Order of two Bloch levels at A in a hexagonal lattice with space group P312

A particle in the infinite continuum has H = −∇² + V, with

V = 0.3 C₁ − 0.05 C₂ − 0.05 C₃
C₁ = cos z
C₂ = sin x − sin y − sin(x − y)
C₃ = cos(2x − y − z) + cos(x − 2y + z) + cos(x + y + z)

The coordinates are the phases bᵢ·r of the cell's reciprocal basis, so ∇² = ∂x² + ∂x∂y + ∂y² + 0.25∂z², with energies in units of ħ²b₁²/2m. Reciprocal vectors G = (h, j, l) have integer entries, and |G|² = h² + hj + j² + 0.25l².

At Bloch vector k = (0, 0, 1/2), sector A is even under (x, y, z) → (−x + y, −x, z) and (−x + y, y, −z). Sector B is even under (−x + y, −x, z), and odd under (−x + y, y, −z). Bound their lowest levels, E_A and E_B, and Δ = E_B − E_A.

Bounds are rounded outwards (lower ones down, upper ones up). Percentages, and bounds on Δ for this V, come from the printed numbers.

Term by term V ≥ −(0.3×1 + 0.05×3 + 0.05×3) = −0.6, and subdividing the cell proves V ≥ v = −0.414.

Sector A has symmetrized waves of kinetic energy 0.0625, 0.5625, 1.0625, …, of which nine are needed.

function | kinetic energy t | mean square
f₁ = cos(z/2) | 0.0625 | 1/2
f₂ = cos(3z/2) | 0.5625 | 1/2
f₃ = [sin x − sin y − sin(x − y)] cos(z/2) | 1.0625 | 3/4
f₄ = [sin x − sin y − sin(x − y)] cos(3z/2) | 1.5625 | 3/4
f₅ = cos(5z/2) | 1.5625 | 1/2
f₆ = cos(2x − y + z/2) + cos(x − 2y − z/2) + cos(x + y − z/2) | 3.0625 | 3/2
f₇ = cos(2x − y − z/2) + cos(x − 2y + z/2) + cos(x + y + z/2) | 3.0625 | 3/2
f₈ = cos(2x − y − 3z/2) + cos(x − 2y + 3z/2) + cos(x + y + 3z/2) | 3.5625 | 3/2
f₉ = cos(2x − y − 5z/2) + cos(x − 2y + 5z/2) + cos(x + y + 5z/2) | 4.5625 | 3/2

C₁f₁ = (1/2) f₁ + (1/2) f₂
C₂f₁ = f₃
C₃f₁ = (1/2) f₇ + (1/2) f₈
Vf₁ = 0.15 f₁ + 0.15 f₂ − 0.05 f₃ − 0.025 f₇ − 0.025 f₈
C₁f₂ = (1/2) f₁ + (1/2) f₅
C₂f₂ = f₄
C₃f₂ = (1/2) f₆ + (1/2) f₉
Vf₂ = 0.15 f₁ − 0.05 f₄ + 0.15 f₅ − 0.025 f₆ − 0.025 f₉

So f₁ has energy θ = 0.0625 + 0.15 = 0.2125, and squared couplings (after normalization) w₂ = 0.15² = 0.0225, w₃ = 0.05²×(3/2) = 0.00375, w₇ = 0.025²×3 = 0.001875 and w₈ = 0.025²×3 = 0.001875. Orthogonal to f₁ and f₂, H ≥ t + v ≥ 1.0625 − 0.414 = 0.6485. So E = 0.145 is a lower bound if the Schur complement of H − E on f₁ and f₂ is nonnegative. Each other function lowers that by at most the product of its couplings over t + v − E, which leaves 1/2 × [[a, b], [b, c]], with
a = 0.0675 − 0.00375/0.5035 − 0.001875/2.5035 − 0.001875/3.0035 ≥ 0.0586
c = 0.4175 − 0.02625/1.0035 − 0.001875/2.5035 − 0.001875/4.0035 ≥ 0.3901
b = 0.15
As a > 0 and ac ≥ b², E_A ≥ 0.145. From above, f₁ + u f₂ has energy (0.2125 + 0.3 u + 0.5625 u²)/(1 + u²), and u = −0.37 gives E_A ≤ 0.158.

Sector B starts at t = 0.0625, 0.5625, 1.0625, …, of which nine are needed.

function | t | mean square
g₁ = sin(z/2) | 0.0625 | 1/2
g₂ = sin(3z/2) | 0.5625 | 1/2
g₃ = [sin x − sin y − sin(x − y)] sin(z/2) | 1.0625 | 3/4
g₄ = [sin x − sin y − sin(x − y)] sin(3z/2) | 1.5625 | 3/4
g₅ = sin(5z/2) | 1.5625 | 1/2
g₆ = sin(2x − y + z/2) − sin(x − 2y − z/2) − sin(x + y − z/2) | 3.0625 | 3/2
g₇ = sin(2x − y − z/2) − sin(x − 2y + z/2) − sin(x + y + z/2) | 3.0625 | 3/2
g₈ = sin(2x − y − 3z/2) − sin(x − 2y + 3z/2) − sin(x + y + 3z/2) | 3.5625 | 3/2
g₉ = sin(2x − y − 5z/2) − sin(x − 2y + 5z/2) − sin(x + y + 5z/2) | 4.5625 | 3/2

C₁g₁ = −(1/2) g₁ + (1/2) g₂
C₂g₁ = g₃
C₃g₁ = (1/2) g₇ − (1/2) g₈
Vg₁ = −0.15 g₁ + 0.15 g₂ − 0.05 g₃ − 0.025 g₇ + 0.025 g₈
C₁g₂ = (1/2) g₁ + (1/2) g₅
C₂g₂ = g₄
C₃g₂ = (1/2) g₆ − (1/2) g₉
Vg₂ = 0.15 g₁ − 0.05 g₄ + 0.15 g₅ − 0.025 g₆ + 0.025 g₉

Here θ = 0.0625 − 0.15 = −0.0875, and w₂ = 0.15² = 0.0225, w₃ = 0.05²×(3/2) = 0.00375, w₇ = 0.025²×3 = 0.001875 and w₈ = 0.025²×3 = 0.001875. Keeping g₁ and g₂, with E = −0.1273 below 1.0625 − 0.414:
a = 0.0398 − 0.00375/0.7758 − 0.001875/2.7758 − 0.001875/3.2758 ≥ 0.03371
c = 0.6898 − 0.02625/1.2758 − 0.001875/2.7758 − 0.001875/4.2758 ≥ 0.66811
b = 0.15
As a > 0 and ac ≥ b², E_B ≥ −0.1273. From above, g₁ + u g₂ has energy (−0.0875 + 0.3 u + 0.5625 u²)/(1 + u²), and u = −0.22 gives E_B ≤ −0.1204.

So far −0.2853 ≤ Δ ≤ −0.2654, which already puts B lower. Now let P project on a sector's n functions of least kinetic energy, listed above or not. Ritz's upper bound ignores the rest. Schur's lower bound keeps the couplings to them, but lowers V to −0.414 among them. Aronszajn's lowers W = V + 0.414 ≥ 0 to WP(PWP)⁻¹PW, and also bounds the second level, which Temple's inequality needs.

sector | n | Ritz (upper) | Schur | Aronszajn | Temple | (upper − best lower)/splitting | time
A | 1 | 0.22 | 0.02 | 0.04 | −0.03 | 65% | 4 ms
A | 4 | 0.1539 | 0.1487 | 0.1491 | 0.1367 | 1.7% | 4 ms
A | 9 | 0.1513 | 0.1498 | 0.1498 | 0.1425 | 0.54% | 4 ms
A | 22 | 0.1500703 | 0.1500678 | 0.1500678 | 0.1500363 | 0.00091% | 6 ms
B | 1 | −0.087 | −0.166 | −0.150 | −0.169 | 23% | 4 ms
B | 4 | −0.1238 | −0.1262 | −0.1261 | −0.1312 | 0.83% | 4 ms
B | 9 | −0.1246 | −0.1259 | −0.1259 | −0.1298 | 0.47% | 4 ms
B | 22 | −0.1257744 | −0.1257759 | −0.1257759 | −0.1257888 | 0.00054% | 5 ms

Hence −0.2758462 ≤ Δ ≤ −0.2758422, and B is lower. Among all the levels at this k (uncertified), E_A is band 2 and E_B is band 1.

First-order perturbation theory gives Δ = −0.3. Second order gives 0.2125 − 0.0225/0.5 − 0.00375/1 − 0.001875/3 − 0.001875/3.5 ≈ 0.1626 for A, which is provably too high, by about 4.5% of |Δ|. For B it gives −0.0875 − 0.0225/0.5 − 0.00375/1 − 0.001875/3 − 0.001875/3.5 ≈ −0.1374, which is provably too low, by about 4.2% of |Δ|.

With λV in place of V, second order predicts Δ ≈ −0.3 λ.

λ | predicted | certified Δ
−1 | 0.300 | [0.275, 0.276]
0.25 | −0.0750 | [−0.0746, −0.0745]
0.5 | −0.150 | [−0.147, −0.146]
1 | −0.300 | [−0.276, −0.275]
2 | −0.600 | [−0.465, −0.464]
4 | −1.20 | [−0.699, −0.698]